Certified correlations of a spin-½ Heisenberg strip with three sites and three squares per cell

Each cell n ∈ ℤ has spins aₙ, bₙ and cₙ of length ½ (ħ = 1), and

H = Σₙ [aₙ·bₙ + 0.75 (aₙ·aₙ₊₁ + bₙ·bₙ₊₁ + bₙ·cₙ + cₙ·aₙ₊₁)].

Bound the mean of O = bₙ·cₙ, averaged over n, in every ground state, and then other correlations.

Bounds, including those on probabilities, are rounded outwards (lower ones down, upper ones up). Widths and probabilities come from the printed bounds.

The spectrum of O runs from −0.75 to 0.25. A matrix-product state of bond dimension χ = 48 has energy at most U = −1.4348 per cell. A ground state of H is a trial state for H + tΣₙO, so if that operator's energy is at least L(t), then t⟨O⟩ ≥ L(t) − U.

For t = 2, that operator is the sum of the translates of

K = 0.75 a₁·b₁ + 0.25 a₂·b₂ + 0.75 a₁·a₂ + 0.75 b₁·b₂ + 2.75 b₁·c₁ + 0.75 c₁·a₂.

The sectors of K begin at −2.8623 for total spin ½, −1.918 for 3/2 and 1.5 for 5/2. So ⟨O⟩ ≥ (−2.863 + 1.4348)/2 ≥ −0.715.

For t = −1, take

K = a₂·b₂ + 0.75 a₁·a₂ + 0.75 b₁·b₂ − 0.25 b₁·c₁ + 0.75 c₁·a₂.

The sectors of K begin at −1.4144 for total spin ½, −1.004 for 3/2 and 0.75 for 5/2. So ⟨O⟩ ≤ (−1.415 + 1.4348)/(−1) ≤ −0.019.

Averaged over translations, any state's density matrix on the consecutive sites a₁, b₁, c₁, a₂, b₂, c₂, a₃, b₃, c₃, a₄, b₄ (written a₁…b₄) has equal marginals on its first and last eight spins. Minimizing the energy over all such matrices, at round values of t picked with hindsight from the optimization below, gives:

t | L(t) | ⟨O⟩
−1 | −1.174 | ≤ −0.260
−0.5 | −1.289 | ≤ −0.291
−0.2 | −1.3917 | ≤ −0.215
0.2 | −1.5639 | ≥ −0.646
0.5 | −1.716 | ≥ −0.563
1 | −2.001 | ≥ −0.567

With t optimized for each side, and shown rounded, the interval closes as follows. Each row rests on separate certificates, which are not printed. Widths are fractions of the operator's spectral range.

best cluster tried of each length, by L(0) | L(0) | best t (lower, upper) | ⟨O⟩ | width | time
a₁…b₂ | −1.688 | 3.05, −1.22 | −0.707 to −0.028 | 68% | 0.03 s
a₁…c₂ | −1.688 | 3.05, −1.223 | −0.707 to −0.028 | 68% | 0.05 s
a₁…a₃ | −1.556 | 1.26, −0.958 | −0.608 to −0.129 | 48% | 0.06 s
a₁…b₃ | −1.529 | 1.097, −0.808 | −0.593 to −0.247 | 35% | 0.09 s
a₁…c₃ | −1.496 | 0.87, −0.70 | −0.578 to −0.258 | 32% | 0.2 s
a₁…a₄ | −1.490 | 0.82, −0.65 | −0.573 to −0.263 | 31% | 0.4 s
a₁…b₄ | −1.474 | 0.65, −0.534 | −0.558 to −0.292 | 27% | 3 s

Without any U, a₁…b₄ allows −0.75 to 0.25; with U = −0.99999 (χ = 1), −0.749 to 0.084; with U = −1.279 (χ = 2), −0.684 to −0.109; with U = −1.407 (χ = 4), −0.594 to −0.246; with U = −1.4292 (χ = 8), −0.566 to −0.281.

The same method bounds other means. The last two columns, from the density matrix that gives L(0) and from the trial state, are uncertified.

operator | spectral range | proved on a₁…b₄ | width | at L(0) | trial state
aₙ·bₙ | 1 | −0.491 to −0.257 | 23% | −0.376 | −0.384
aₙ·aₙ₊₁ | 1 | −0.393 to −0.184 | 21% | −0.300 | −0.281
bₙ·cₙ | 1 | −0.558 to −0.292 | 27% | −0.431 | −0.420
aₙ·cₙ | 1 | 0.170 to 0.25 | 8.0% | 0.229 | 0.224
bₙ·aₙ₊₁ | 1 | 0.196 to 0.25 | 5.4% | 0.235 | 0.228
cₙ·cₙ₊₁ | 1 | −0.369 to −0.125 | 24% | −0.258 | −0.232
aₙ·bₙ₊₁ | 1 | 0.134 to 0.239 | 11% | 0.200 | 0.182
bₙ·cₙ₊₁ | 1 | 0.128 to 0.240 | 11% | 0.199 | 0.177
aₙ·cₙ₊₁ | 1 | −0.333 to −0.071 | 26% | −0.204 | −0.169

These averages over n have consequences. The spins aₙ and bₙ are entangled for at least some n, as −0.257 < −0.25, the limit for separable states, and form a singlet with mean probability 50.7 to 74.1%. The spins bₙ and cₙ are entangled for at least some n, as −0.292 < −0.25, and form a singlet with mean probability 54.2 to 80.8%.